A moment hierarchy for spins 1 on a hexagonal orthobicupola

All 24 sites have spin s = 1. H = Σ J Sᵢ·Sⱼ over 48 bonds:
J = 1 on the path 1–2–…–12, the path 13–14–…–18, the path 19–20–…–24, 1–12, 1–13, 1–19, 2–13, 2–19, 3–14, 3–20, 4–14, 4–20, 5–15, 5–21, 6–15, 6–21, 7–16, 7–22, 8–16, 8–22, 9–17, 9–23, 10–17, 10–23, 11–18, 11–24, 12–18, 12–24, 13–18, 19–24
It has 2.8×10¹¹ states and 24 site symmetries. Enclose its ground-state energy E₀.

Bounds are rounded outwards (lower ones down, upper ones up). Gaps and percentages come from the printed bounds.

Luttinger–Tisza. As a matrix, J + diag(μ) ⪰ 0 for μ = 2 on {1…12} and 4 on {13…24}. Then H + ½Σ μSᵢ² is a sum of squares, and E₀ ≥ −½Σ μ s(s+1) = −½(12×2×2 + 12×4×2) ≥ −72.000. With s² instead, unentangled states have ⟨H⟩ ≥ −36.000.

Or split H into solvable pieces and their symmetry images, and add up the minima. S(A) sums the spins on the sites A:
  0.5 S₁·S(2,12,13,19) ≥ −0.5×1×(4 + 1) = −2.5 [12 images]
  0.5 S₁₃·S(1,2,14,18) ≥ −0.5×1×(4 + 1) = −2.5 [12 images]
Pairs in several pieces get their full J: 2×0.5 = 1 on 1–2, 1–12, 1–13, 13–14 (and pairs equivalent by symmetry). So E₀ ≥ −12×2.5 − 12×2.5 = −60. Luttinger–Tisza's optimum would make 0.5 S₁₃·S(1,2,14,18) ≈ −4.0, below its minimum.

Singlets on 1–19, 2–13, 3–20, 4–14, 5–21, 6–15, 7–22, 8–16, 9–23, 10–17, 11–24, 12–18 give E₀ ≤ −12×2 = −24.

Matrix-product states of spin 0 keeping 10, 30, 100 and 300 multiplets (36 s) certify E₀ ≤ −44.599, −45.512, −45.706 and −45.725. From below, minimize ⟨H⟩ over moments that obey ⟨O†O⟩ ≥ 0 for O in a growing span of operators, and two commutator conditions that any ground state meets. Quadratics are Sᵢ·Sⱼ, Sᵢ×Sⱼ and the symmetric traceless tensors SᵢᵃSⱼᵇ (also with i = j). Gaps are relative to the best trial energy, −45.725:
  the identity and the 24 spins, which is Luttinger–Tisza with the best μ (22 moments, <0.1 s): E₀ ≥ −72.000, gap 57%
  + quadratics on the 48 bonds (270 moments, 0.2 s): E₀ ≥ −47.133, gap 3.1%
  + quadratics on 126 pairs within distance 2 (1024 moments, 2 s): E₀ ≥ −46.614, gap 1.9%
  + quadratics on all 276 pairs (1858 moments, 12 s): E₀ ≥ −46.375, gap 1.4%
  + ⟨[H, Sᵢ·Sⱼ×Sₖ]⟩ = 0 (1858 moments, 11 s): E₀ ≥ −46.348, gap 1.4%
  + ⟨[O†, [H, O]]⟩ ≥ 0 (1858 moments, 34 s): E₀ ≥ −46.237, gap 1.1%
So −1.9266 ≤ E₀/24 ≤ −1.9052. Entanglement gains at least −36 + 45.725 = 9.725, and the enclosure's width, 0.512, is 5.3% of that.

The quadratics gain 25.625 in reaching −46.375. That bound falls to −48.386 (8% of the gain lost) without Sᵢ·Sⱼ, falls to −55.958 (37% of the gain lost) without Sᵢ×Sⱼ and falls to −46.378 (under 1% of the gain lost) without the tensors.

Uncertified mean ⟨Sᵢ·Sⱼ⟩ in the last relaxation (trial state in brackets), for 132 of the 276 pairs:
  distance 1: 0.520 (0.685) on 6 pairs like 1–2, −1.496 (−1.482) on 6 pairs like 1–12, −1.105 (−1.138) on 24 pairs like 1–13, −1.154 (−1.136) on 12 pairs like 13–14
  distance 2: −0.447 (−0.587) on 12 pairs like 1–3, 0.703 (0.738) on 24 pairs like 1–14, 0.832 (0.862) on 24 pairs like 1–18
  distance 3: −0.663 (−0.675) on 6 pairs like 1–4
  distance 4: 0.587 (0.621) on 12 pairs like 1–5
  distance 5: −0.472 (−0.579) on 6 pairs like 1–7
The pieces' gap of 31% arises as the trial state's unrounded correlations give 0.5 S₁·S(2,12,13,19) ≈ −1.54 against −2.5 and 0.5 S₁₃·S(1,2,14,18) ≈ −2.27 against −2.5.

With ⟨H⟩ at most the trial energy, quadratics and commutators certify that in any ground state ⟨Sᵢ·Sⱼ⟩, averaged over the 6 pairs like 1–2, is in [0.028, 0.828], out of [−2, 1]. Likewise S(S+1) ≤ 3.7, so the total spin is at most 1.